A donor off centre in a square quantum well in a magnetic field

An electron between hard walls at z = 0 and 0.75 has H = ½(p + A)² − 1/r, with r measured from z = 0.1875 on the axis, and A = (−y, x), in effective atomic units. In the continuum, enclose E, the lowest level with L_z = 0, measured from (8/9)π² + 1.

Bounds are rounded outwards (lower ones down, upper ones up), with the costs Δ rounded down, and θ and the lowest K up. Percentages come from the printed bounds, and the one after “at most” is rounded up.

With ρ the distance in the plane, 1/r ≤ 1/ρ, and dropping the diamagnetic term gives the two-dimensional level n = 1/2, E ≥ −2 − 1, the last term being B(L_z − 1)/2.

Subband n is sin(nπz/0.75). The next six subbands, 2, 3, 4, 5, 6 and 7, cost 3, 8, 15, 24, 35 and 48 times (8/9)π² more than the lowest, or at least Δ = 26.3, 70.1, 131, 210, 307 and 421. Hydrogen's ground state and the diamagnetic inequality give ⟨1/r⟩ ≤ √(2⟨K⟩) for the whole kinetic energy K. The ratio of that bound to K's excess over the threshold falls as K grows. So in the higher subbands it is greatest at their lowest K, about 36.1, where it's √72.2/26.3 ≤ θ = 0.33. So 0.67Δ is left after the attraction. Let V(ρ) be the elements of 1/r from the lowest subband, with V₁ the diagonal one. Keeping that subband alone, the planar well of depth V₁ bounds E from above. Completing a square with each higher subband's remaining cost gives the deeper well W = V₁ + ΣV²/(0.67Δ), which bounds it from below. The table shows three of the V. Its W sums five, unrounded, and charges the rest of the variance to the sixth Δ.
ρ | 1/ρ | V₁ | V to 2 | V to 3 | V to 4 | variance of 1/r | W | 0.72/ρ + 0.35 + 0.5ρ²
0.03 | 33.3 | 8.52 | 6.0 | 2.3 | −0.87 | 60 | 10.8 | 24.4
0.05 | 20.0 | 7.17 | 4.3 | 1.2 | −0.72 | 25 | 8.29 | 14.8
0.07 | 14.3 | 6.28 | 3.3 | 0.69 | −0.59 | 13 | 6.92 | 10.6
0.1 | 10.0 | 5.36 | 2.3 | 0.27 | −0.42 | 5.9 | 5.67 | 7.56
0.2 | 5.00 | 3.65 | 0.91 | −0.077 | −0.13 | 0.86 | 3.70 | 3.97
0.3 | 3.33 | 2.76 | 0.44 | −0.086 | −0.041 | 0.20 | 2.77 | 2.80
0.4 | 2.50 | 2.21 | 0.24 | −0.063 | −0.012 | 0.061 | 2.21 | 2.23
0.6 | 1.67 | 1.56 | 0.090 | −0.030 | 1.5e-4 | 0.0090 | 1.56 | 1.73
1 | 1.00 | 0.975 | 0.023 | −0.0088 | 0.0010 | 6.0e-4 | 0.975 | 1.57
2 | 0.500 | 0.497 | 0.0031 | −0.0013 | 2.2e-4 | 1.1e-5 | 0.497 | 2.71
The last column is proved to exceed W, so E ≥ −1 − 0.35 − 0.72²/(2·0.5²) ≥ −2.39. The mean squared separation along z is 0.5625·(7/48 − 0.5/π²) ≈ 0.0535, so far out V₁ ≈ 1/ρ − 0.0268/ρ³.

Fine staircases put V₁'s level between −1.7393 and −1.7336, so E ≤ −1.7336. All the V² add up to the variance of 1/r in the lowest subband, so W's sum can stop after a few terms, with the remainder charged to the next Δ:
terms | next Δ | lower | gap/binding | seconds
0 | 26.3 | −1.8033 | 4.0% | 0.4
1 | 70.1 | −1.7883 | 3.2% | 0.4
2 | 131 | −1.7848 | 3.0% | 0.4
3 | 210 | −1.7833 | 2.9% | 0.4
5 | 421 | −1.7825 | 2.8% | 0.5
So one subband misses at most 2.9% of the binding energy, which is taken at the upper bound. The staircases' own error is 12% of the last gap.

The one-subband state has ⟨ρ⟩ ≈ 0.625 and ⟨V₁⟩ ≈ 2.02, and ⟨V²⟩/Δ is 0.68/26.3 ≈ 0.026 for 2, 0.057/70.1 ≈ 8.1e-4 for 3, 0.016/131 ≈ 1.2e-4 for 4, 0.074/210 ≈ 3.5e-4 for 5 and 0.066/307 ≈ 2.1e-4 for 6 (uncertified).

Moving the donor (at the centre only odd n couple):
its z | θ | lower | upper | gap/binding
0.375 | 0.19 | −2.0373 | −2.0127 | 1.2%
9/32 | 0.33 | −1.9755 | −1.9301 | 2.4%
0.1875 | 0.33 | −1.7825 | −1.7336 | 2.8%
0.09375 | 0.33 | −1.5436 | −1.5185 | 1.7%
0 | 0.33 | −1.3523 | −1.3412 | 0.83%
−0.1875 | 0.33 | −1.10106 | −1.09606 | 0.46%